Stability against breakup of charges (+4, +1, −2, −3) of masses (1, 1, 1, 1) in a plane

Four point charges move in a continuous plane, with H = Σ pᵢ²/2mᵢ + Σᵢ<ⱼ qᵢqⱼ/rᵢⱼ and ħ = 1. Particles 1 to 4 have charges +4, +1, −2, −3 and masses 1, 1, 1, 1. E is the bottom of the spectrum, at zero total momentum. Labels such as 13 name groups of particles. Is there a bound state, and by how much?

All bounds are rounded outwards (lower ones down, upper ones up). Percentages come from the printed numbers and, except the first trial function's, are rounded down.

By the HVZ theorem the continuum starts at the lowest breakup into two fragments. A trial energy proves binding only against lower bounds on those. A fragment with no attraction counts as 0, and a pair with attraction −g/r and ν = 1/mᵢ + 1/mⱼ has −2g²/ν. Triples are bounded below by a verified local energy (Barta) or by their pairs. Upper bounds come from Gaussians or from their own breakups. Rounded outwards:
13: g = 8, ν = 2, energy −64
14: g = 12, ν = 2, energy −144
23: g = 2, ν = 2, energy −4
24: g = 3, ν = 2, energy −9
123: [−64.111, −64.000], not shown to be below its pair 13
124: [−144.233, −144.000], not shown to be below its pair 14
134: [−155.962, −154.993], at least 7.6% below its pair 14
234: [−9.018, −9.000], not shown to be below its pair 24

The breakups are:
fragments | their charges | energy
134 + 2 | −1, +1 | [−155.962, −154.993]
14 + 23 | +1, −1 | −148
124 + 3 | +2, −2 | [−144.233, −144.000]
13 + 24 | +2, −2 | −73
123 + 4 | +3, −3 | [−64.111, −64.000]
234 + 1 | −4, +4 | [−9.018, −9.000]
12 + 34 | +5, −5 | 0
The lowest is 134 + 2. If the lowest breakup has oppositely charged fragments, their 1/r tail binds them. Here every breakup is of that type. So the system is bound whatever a trial function gives.

A first trial function is exp(−Σ aᵢⱼrᵢⱼ²), with a₁₃ = 1.7, a₁₄ = 56, a₂₃ = 0.86, a₂₄ = 0.34 and the rest zero. Its kinetic energy is Σaν ≈ (1.7 × 2 + 56 × 2 + 0.86 × 2 + 0.34 × 2) ≈ 117.8. Each ⟨1/r⟩ is √(2π/Ω), where Ω is the pair's resistance in a network of conductances aᵢⱼ: Ω₁₂ = 1.100, Ω₁₃ = 0.5148, Ω₁₄ = 0.01779, Ω₂₃ = 0.8757, Ω₂₄ = 1.105, Ω₃₄ = 0.5281. The potential energy is 4 × 2.390 − 8 × 3.494 − 12 × 18.79 − 2 × 2.679 − 3 × 2.385 + 6 × 3.449 ≈ −235.7. The total, about −117.9, is 24% short of −155.962.

Sums of such Gaussians, with every aᵢⱼ locally optimized as a random search adds terms, under a growing cap on their widths, give in ball arithmetic the upper bounds U. Margins are relative, and rounded down.
Gaussians | U | margin below −155.962 | below −154.993 (no proof) | seconds
1 | −118.4 | −24.1% | −23.7% | 0.03
3 | −147.4 | −5.49% | −4.90% | 0.09
8 | −154.4 | −1.01% | −0.383% | 0.3
20 | −156.189 | 0.145% | 0.771% | 0.8
60 | −156.718 | 0.484% | 1.11% | 1.8
200 | −156.783 | 0.526% | 1.15% | 8.9

U first passes −155.962 with 20 Gaussians. The system is bound, by at least 0.821. A separate splitting of H into triples gives E ≥ −159.99, so the binding energy is at most 5.00.

In the last trial state (⟨1/r⟩ is rounded so as to raise the energy, and ⟨r⟩ is uncertified):
pairs | qᵢqⱼ | ⟨1/r⟩ | ⟨r⟩ | ⟨r⟩ of the pair alone
12 | +4 | 2.7289 | 0.637 | –
13 | −8 | 9.4060 | 0.235 | 0.125
14 | −12 | 22.957 | 0.0890 | 0.0833
23 | −2 | 3.2074 | 0.621 | 0.500
24 | −3 | 2.8703 | 0.637 | 0.333
34 | +6 | 6.8811 | 0.252 | –